How much frustration a ferromagnet on a bond-depleted face-centred cubic lattice survives, J = (−1, −1, J₃)

Spins 1/2 sit on an infinite face-centred cubic lattice with 1/6 of its bonds removed. Its 3D cell has four sites (A1 to A4), and A2(−1,0,0) is A2 shifted by (−1,0,0) cells. Each cell's 20 bonds form three symmetry classes:
class 1, J₁ = −1: A1–A2, A1–A2(−1,0,0), A1–A2(0,1,0), A1–A2(−1,1,0), A3–A4, A3–A4(1,0,0), A3–A4(0,−1,0), A3–A4(1,−1,0) (making sheets)
class 2, J₂ = −1: A1–A3, A1–A3(−1,1,0), A2–A4(1,0,1), A2–A4(0,−1,1) (making chains)
class 3, J₃ > 0: A1–A1(1,0,0), A1–A1(0,1,0), A2–A2(1,0,0), A2–A2(0,1,0), A3–A3(1,0,0), A3–A3(0,1,0), A4–A4(1,0,0), A4–A4(0,1,0) (making sheets)
H = Σ J Sᵢ·Sⱼ counts each bond once, with ħ = 1. Bound J₃*, the largest J₃ at which the fully polarized state is a ground state.

Bounds are rounded outwards (lower ones down, upper ones up). Gaps and percentages come from the printed bounds.

Let p₁, p₂, p₃ average the singlet projector Π = 1/4 − S·S by class. A cell's energy exceeds the polarized state's by 8p₁ + 4p₂ − 8J₃p₃. Three spins obey aΠ₁₂ + bΠ₂₃ ≥ Π₁₃/(1/a + 1/b) for a, b > 0, like conductances in series. The path A1–A2(0,1,0)–A1(1,0,0) spans a class-3 bond. Sharing each ferromagnetic coupling among that path's symmetry copies gives 1/2 to each of its two class-1 bonds. So J₃* ≥ 1/(2 × 2) = 1/4.

To test a magnon, tilt the spins by small angles proportional to u = 1, 0, 1, 0 on A1, A2, A3, A4, changing sign with each step along the first or second axis. A bond's Π is then proportional to (Δu)², and by class Σ(Δu)² is 8 × 1² = 8, 0 and 4 × 2² = 16. So J₃* ≤ 8/16 = 1/2 = 0.5.

Each of these optimized states lies below the polarized one for J₃ over its entry, by interval arithmetic.
state | J₃* ≤
eight unentangled spins, repeated by (1,1,0) (1,−1,0) (0,0,1), with p₃ = 0.50 | 0.501
one 16-site cluster, repeated by (2,0,0) (1,0,−1) (0,2,0), with p₃ = 0.52 | 0.460
one 16-site cluster joined by four 4-site gates, repeated by (2,0,0) (1,0,−1) (0,2,0), with p₃ = 0.55 | 0.450
A search for compact bound states of two, three or four magnons found none that beats one magnon.

Spread the coefficients of 8p₁ + 4p₂ − 8J₃p₃ over a cluster to make an operator W, perhaps with added terms whose weights cancel over equivalent places. If W ≥ 0, then summing its symmetry copies shows that no state lies below the polarized one, so J₃* ≥ J₃. Here are six of 50 clusters tried with tuned weights, each the best trade-off of bound and simplicity in its size range, except V, picked as a weaker contrast:
I, a class-3 bond with four of its 16 neighbours: A1, A1(1,0,0), A2, A2(0,1,0), A3, A3(0,1,0)
II, a class-1 bond with six of its 14 neighbours: A1, A2, A1(1,−1,0), A3, A1(1,0,0), A1(0,−1,0), A2(−1,0,0), A2(0,1,0)
III, a class-1 bond with nine of its 14 neighbours: A1, A2, A1(1,−1,0), A3, A1(1,0,0), A1(0,−1,0), A2(−1,1,0), A2(−1,0,0), A2(0,1,0), A2(1,0,0), A2(0,−1,0)
IV, A1 with its ten neighbours and two further sites: A1, A2(−1,0,0), A2(0,1,0), A2, A2(−1,1,0), A3, A3(−1,1,0), A3(−1,0,0), A3(0,1,0), A1(1,0,0), A1(−1,0,0), A1(0,1,0), A1(0,−1,0)
V, a square with eight of its 24 neighbours and one further site: A1, A2, A1(1,−1,0), A3, A4(1,0,0), A4(0,−1,0), A2(0,0,−1), A1(1,0,0), A1(0,−1,0), A2(1,0,0), A2(−1,0,0), A2(0,1,0), A2(0,−1,0)
VI, A1 with its ten neighbours and four further sites: A1, A2(−1,0,0), A2(0,1,0), A4(0,0,1), A2, A2(−1,1,0), A3, A3(−1,1,0), A1(1,0,0), A1(−1,0,0), A1(0,1,0), A1(0,−1,0), A4, A3(−1,0,0), A3(0,1,0)
The table has the best J₃ at which a search by Newton's method certified each, to 0.001, with the number of free weights in brackets.
cluster | sites | equal weights | tuned weights | added pair terms | added four-site terms | gap relative to 0.450 | seconds
I | 6 | 0.219 | 0.294 (3) | none free | 0.294 (4) | 35% | 0.3
II | 8 | 0.330 | 0.341 (7) | 0.341 (9) | 0.350 (31) | 22% | 0.8
III | 11 | 0.258 | 0.362 (12) | 0.369 (21) | not run | 18% | 5
IV | 13 | 0.195 | 0.370 (6) | 0.378 (14) | not run | 16% | 6
V | 13 | 0.286 | 0.358 (6) | 0.366 (14) | not run | 19% | 12
VI | 15 | 0.298 | 0.377 (9) | 0.383 (23) | not run | 15% | 44

At J₃ = 0.37, number the sites of IV from 1 to 13 and share out these weights evenly:
Π, class 1, total 8: 2.3 over 1–2, 1–3; 2.3 over 1–4, 1–5; 1.7 over 2–11, 2–13, 3–10, 3–12; 1.7 over 4–10, 4–13, 5–11, 5–12
Π, class 2, total 4: 2.2 over 1–6, 1–7; 1.8 over 8–11, 8–13, 9–10, 9–12
Π, class 3, total −2.96: −1.86 over 1–10, 1–11, 1–12, 1–13; −1.1 over 2–4, 2–5, 3–4, 3–5; 0 over 6–8, 6–9, 7–8, 7–9
Interval Cholesky factorization proves W ≥ 0.0015 outside the polarized multiplet, where it vanishes, so J₃* ≥ 0.37.

The best lower bound is the table's entry for VI with added pair terms, whose certificate isn't printed. So 0.383 ≤ J₃* ≤ 0.450. Cluster VI closes 67% of the distance from 0.25 to 0.450. The softest single magnon found would put the threshold at 0.500, which the state of one 16-site cluster joined by four 4-site gates proves too high by at least 0.050.